Frustrating spins 1/2 on a 10-site fragment of the simple cubic lattice

All 10 sites have spin s = 1/2. H = Σ J Sᵢ·Sⱼ over 14 bonds:
J = 4 on 1–3, 2–3, 2–8, 3–4, 4–10, 5–8, 6–9, 7–10
J = −1 on 5–6, 6–7, 8–9, 9–10
J = x on 1–6, 3–9
As x rises from 0, bound the first point x* at which the ground state's total spin changes.

Bounds are rounded outwards (lower ones down, upper ones up), and the intercepts and slopes of the states' lines are rounded up.

Write H = A + xB. For x ≤ 0, Lieb–Mattis applies to the sublattices {1,2,4,5,6,7} and {3,8,9,10}, of spins 6×1/2 = 3 and 4×1/2 = 2, so S = 1. Let E be the lowest energy with S = 1, and F that of the other 5 sectors. Certified diagonalization (<0.1 s) gives, at x = 0:
S | multiplets | energy ≥ | slope ⟨B⟩ ≤
0 | 42 | −14.595 | 0.020
1 | 90 | −15.679 | 0.117
2 | 75 | −11.929 | 0.250
3 | 35 | −7.361 | 0.302
4 | 9 | −1.695 | 0.212
The one sector left out has energy ≥ 6.999.

Split B into solvable pieces:
  S₁·S₆ ≥ −(1/2)×(1/2 + 1) = −0.75
  S₃·S₉ ≥ −(1/2)×(1/2 + 1) = −0.75
So B ≥ −0.75 − 0.75 = −1.5. By Weyl, F ≥ −14.595 − 1.5x while E's state at x = 0 gives E ≤ −15.678 + 0.117x, so x* ≥ 1.083/1.617 ≥ 0.669.

E and F are concave, so they lie above their chords and below their states' lines ⟨A⟩ + x⟨B⟩. The spin holds while one of E's lines is under F's chords, and has changed once one of F's lines is under E's chords.
x = 2: E ≥ −15.853 with line −15.183 − 0.334x, and F ≥ −14.993 (S = 0) with line −14.086 − 0.452x.
  [0, 2] is safe: at worst, where two of E's lines meet at 0.495/0.451, −15.549 < −14.814.

So S = 1 for every x up to 2, and x* is larger, if it exists. Classical spins start to cant near 0.833. Further diagonalization finds a ground state with S = 1 at x = 3, 5 and 10.